Casimir bounds for Ni₄Fe₄ as a pair of butterflies linked at the bodies

Sites 1, 2, 5, 6 are Ni²⁺ (s = 1); sites 3, 4, 7, 8 are Fe³⁺ (s = 5/2). H = Σ J Sᵢ·Sⱼ over 12 bonds (model values, cm⁻¹):
J = 20 on 1–3, 1–4, 2–3, 2–4, 5–7, 5–8, 6–7, 6–8
J = 10 on 1–5, 2–6
J = 4 on 1–2, 5–6
Bound E₀, the lowest of its 104,976 energies, by splitting H into solvable pieces.

Bounds are rounded outwards (lower ones down, upper ones up). Gaps, the slack and its shares come from the printed numbers.

If H is a sum of pieces, E₀ is at least the sum of their lowest eigenvalues. S(A) sums the spins on the sites A, so S(A)² = Σ s(s+1) + 2Σ Sᵢ·Sⱼ. Two such spins of sizes a and b, coupled to c (written a ⊗ b → c), have S(A)·S(B) = [c(c+1) − a(a+1) − b(b+1)]/2. Images are under the 16 symmetries generated by (7 8), (3 4), (1 2)(5 6) and (1 5)(2 6)(3 7)(4 8).

Minimizing each bond, E₀ ≥ −2×4×1×(1 + 1) − 8×20×1×(5/2 + 1) − 2×10×1×(1 + 1) = −616. That would need S₁·S(2,3,4,5) = −2×2 − 2×3.5 = −11, below its minimum −8.

A star is a site with some of its neighbours. A linear program shares the couplings among stars:
  2 S₁·S(2,3,4,5) ≥ −2×1×(7 + 1) = −16; likewise S₂·S(1,3,4,6), S₅·S(1,6,7,8) and S₆·S(2,5,7,8)
  3 S₁·S(3,4,5) ≥ −3×1×(6 + 1) = −21; likewise S₂·S(3,4,6), S₅·S(1,7,8) and S₆·S(2,7,8)
  15 S₁·S(3,4) ≥ −15×1×(5 + 1) = −90; likewise S₂·S(3,4), S₅·S(7,8) and S₆·S(7,8)
Pairs in several pieces get their full J: 2×2 = 4 on 1–2; 15 + 3 + 2 = 20 on 1–3; 2×3 + 2×2 = 10 on 1–5 (and pairs equivalent by symmetry). So E₀ ≥ −4×16 − 4×21 − 4×90 = −508. No weights do better: ⟨Sᵢ·Sⱼ⟩ = −1 on 1–2, 1–5, 2–6, 5–6; −3 on 1–3, 1–4, 2–3, 2–4, 5–7, 5–8, 6–7, 6–8 obeys all such inequalities at this energy. But it makes S(1,2,3)² = 12.75 + 2×(−1 − 2×3) = −1.25, below its minimum 0.75.

Adding triangles:
  5 S₁·S(3,4,5) ≥ −5×1×(6 + 1) = −35; likewise S₂·S(3,4,6), S₅·S(1,7,8) and S₆·S(2,7,8)
  13 S₁·S(3,4) ≥ −13×1×(5 + 1) = −78; likewise S₂·S(3,4), S₅·S(7,8) and S₆·S(7,8)
  S(1,2,3)² ≥ (1/2)×(3/2) = 0.75; likewise S(1,2,4)², S(5,6,7)² and S(5,6,8)²
Pairs in several pieces get their full J: 2×2 = 4 on 1–2; 13 + 5 + 2 = 20 on 1–3; 2×5 = 10 on 1–5 (and pairs equivalent by symmetry). Subtract the squares' s(s+1) terms, 8×2 + 4×8.75 = 51. So E₀ ≥ −4×35 − 4×78 + 4×0.75 − 51 = −500. Bicliques such as S(1,2)·S(3,4) gain nothing.

S(A)², S(B)² and S(A)·S(B) commute, so mixed pieces are solvable too, bonded or not:
  5 S₁·S(3,4,5) ≥ −5×1×(6 + 1) = −35; likewise S₂·S(3,4,6), S₅·S(1,7,8) and S₆·S(2,7,8)
  15 S(1,2)·S(3,4) + 2 S(1,2)² is least at 2 ⊗ 5 → 3: 15×(−12) + 2×6 = −168 [2 images]
Pairs in several pieces get their full J: 15 + 5 = 20 on 1–3; 2×5 = 10 on 1–5 (and pairs equivalent by symmetry). Subtract the squares' s(s+1) terms, 8×2 = 16. So E₀ ≥ −4×35 − 2×168 − 16 = −492.

Any state's mean energy bounds E₀ from above. A collinear state with 3, 4, 5, 6 down frustrates 1–2, 5–6 and gives −8×50 − 2×10 + 2×4 = −412. In a coupled state Sᵢ acts as gᵢS(A) (projection theorem), with g = 1 at first. Joining A to B adds the energy K times the product S(A)·S(B), where K = Σ J gᵢgⱼ over the bonds between them:
  Align S(1,2) to 2: g = 1/2, inner bonds 4×1 = 4.
  Align S(3,4) to 5: g = 1/2.
  Align S(5,6) to 2: g = 1/2, inner bonds 4×1 = 4.
  Align S(7,8) to 5: g = 1/2.
  S(5,6) with S(7,8), 2 ⊗ 5 → 3: product (12 − 6 − 30)/2 = −12, K = 4×20×(1/2)×(1/2) = 20, energy −240; g scales by (6 − 12)/12 = −1/2 and 3/2.
  S(1,2) with S(5,6,7,8), 2 ⊗ 3 → 5: product (30 − 6 − 12)/2 = 6, K = 2×10×(−1/4)×(1/2) = −2.5, energy −15; g scales by (6 + 6)/30 = 2/5 and 3/5.
  S(1,2,5,6,7,8) with S(3,4), 5 ⊗ 5 → 0: product (0 − 30 − 30)/2 = −30, K = 4×20×(1/5)×(1/2) = 8, energy −240.
So E₀ ≤ 2×4 − 2×240 − 15 = −487, with S = 0.

method | certified E₀ | relative gap to −488.367
12 bonds | ≥ −616.00 | 26%
+ 48 stars | ≥ −508.00 | 4.0%
+ 4 triangles | ≥ −500.00 | 2.4%
+ 3 bicliques | ≥ −500.00 | 2.4%
6 pieces as above | ≥ −492.00 | 0.74%
SDP, ⟨O†O⟩ ≥ 0 for O linear in the spins (7 moments, <0.1 s) | ≥ −693.33 | 42%
SDP, O quadratic (67 moments, <0.1 s) | ≥ −488.394 | 0.0055%
collinear | ≤ −412.00 | 16%
coupled | ≤ −487.00 | 0.28%
matrix-product state (9 multiplets kept, S = 0, 0.6 s) | ≤ −488.367 | 0

Uncertified ⟨Sᵢ·Sⱼ⟩, averaged over images, in the matrix-product state (coupled state in brackets): 1.00 (1.00) on 1–2, −2.99 (−3.00) on 1–3, −0.88 (−0.75) on 1–5. The last split's slack, −488.367 + 492 = 3.633, divides among its pieces by how far their means in that state (from unrounded correlations) exceed their minima:
piece | mean | minimum | share with images
5 S₁·S(3,4,5) | −34.333 | −35 | 73%
15 S(1,2)·S(3,4) + 2 S(1,2)² | −167.52 | −168 | 26%
Rounding makes the shares total 99%.